A strict-correlation bound on the ground state of three electrons hopping on 6 sites of a honeycomb lattice

A finite lattice model has three spin-polarized electrons, at most one per site. Along two unit vectors at 60°, the sites are A (2,0), B (0,1), C (1,1), D (1,2), E (0,3), F (0,4):

     A
  B C
     D
    E
     F

The Coulomb pair energy 36/r is rounded to w = 36, 21, 18, 14, 12, 10 at squared distances r² = 1, 3, 4, 7, 9, 12. With n_i counting the particles on site i, the Hamiltonian is Ĥ = T + W, where W is the total repulsion and T hops with amplitude −t = −2 along the bonds AC, BC, CD, DE, EF. E₀ is its lowest eigenvalue.

Bounds are rounded outwards (lower ones down, upper ones up). Gaps come from the printed numbers.

The pair energies are
   B  C  D  E  F
A 21 36 21 14 10
B    36 21 18 12
C       36 21 14
D          36 21
E             36

Upper bounds. Without hopping, the best configuration (list of occupied sites) is ABF, with repulsion 21 + 10 + 12 = 43, so E₀ ≤ 43. A trial vector from diagonalizing 20 states gives E₀ ≤ 42.16485, with ⟨n⟩ = A 0.99, B 0.99, C 0.02, D 0.001, E 0.04, F 0.96. Gaps are relative to the 0.83515 that hopping gains.

Lower bounds. For any potential u, Ĥ = (T + Σ u_i n_i) + (W − Σ u_i n_i). The first part describes free fermions, and is at least the sum of its lowest filled levels, which are rounded down here. The second is classical, and is at least its minimum over the 20 configurations.
1. Take u = 0. The filled levels sum to −3.80423 − 2.35115 + 0.00000 = −6.15538. The classical minimum is 43, at ABF. So E₀ ≥ 36.84462 (gap 637%).
2. Take the mean field of the trial occupations, Σ_{j≠i} w_ij ⟨n_j⟩, rounded and shifted: u = (8, 10, 62, 40, 43, 0). The filled levels sum to −0.09304 + 7.92311 + 9.92594 = 17.75601. The classical minimum is 93 − 145 = −52, at CDE. So E₀ ≥ −34.24399 (gap 9149%).
3. Maximize over u, which is Kohn–Sham theory with the strictly correlated functional, and round: u = (6, 8, 25, 17, 10, 0). The filled levels sum to −0.39365 + 5.76554 + 7.78870 = 13.16059. The classical minimum is 53 − 24 = 29, at ABE (tied with ABF, ACF, ADF, BCF, BDF and CDF). So E₀ ≥ 42.16059 (gap 0.51%).

Before u is rounded, mixtures of the free ground states and of the classical minima share one density, A 0.99, B 0.99, C 0.02, D 0.002, E 0.04, F 0.96 (uncertified). The determinant of the filled levels is itself a trial state, with energy at most 42.2. The gap of 0.00426 has two sources: the trial vector lies 0.00143 above step 3's sum of levels and 0.00283 above its classical minimum. Four of the vector's likeliest configurations are
configuration | repulsion W | Σu | W − Σu above its minimum | probability
ABF | 21 + 10 + 12 = 43 | 14 | 0 | 0.939
ABE | 21 + 14 + 18 = 53 | 24 | 0 | 0.036
ACF | 36 + 10 + 14 = 60 | 31 | 0 | 0.013
BCF | 36 + 12 + 14 = 62 | 33 | 0 | 0.010

Changing the hopping, with u optimized anew and each gap relative to that hopping's gain:
t | E₀ ≥, with u = 0 | E₀ ≥, best u | E₀ ≤ | gap
1 | 39.9 | 42.789004 | 42.789212 | 0.099%
2 | 36.8 | 42.16059 | 42.16485 | 0.51%
8 | 18.3 | 31.26 | 31.79 | 4.7%
20 | −18.6 | −2.48 | −0.95 | 3.5%
80 | −203.3 | −185.15 | −182.86 | 1.0%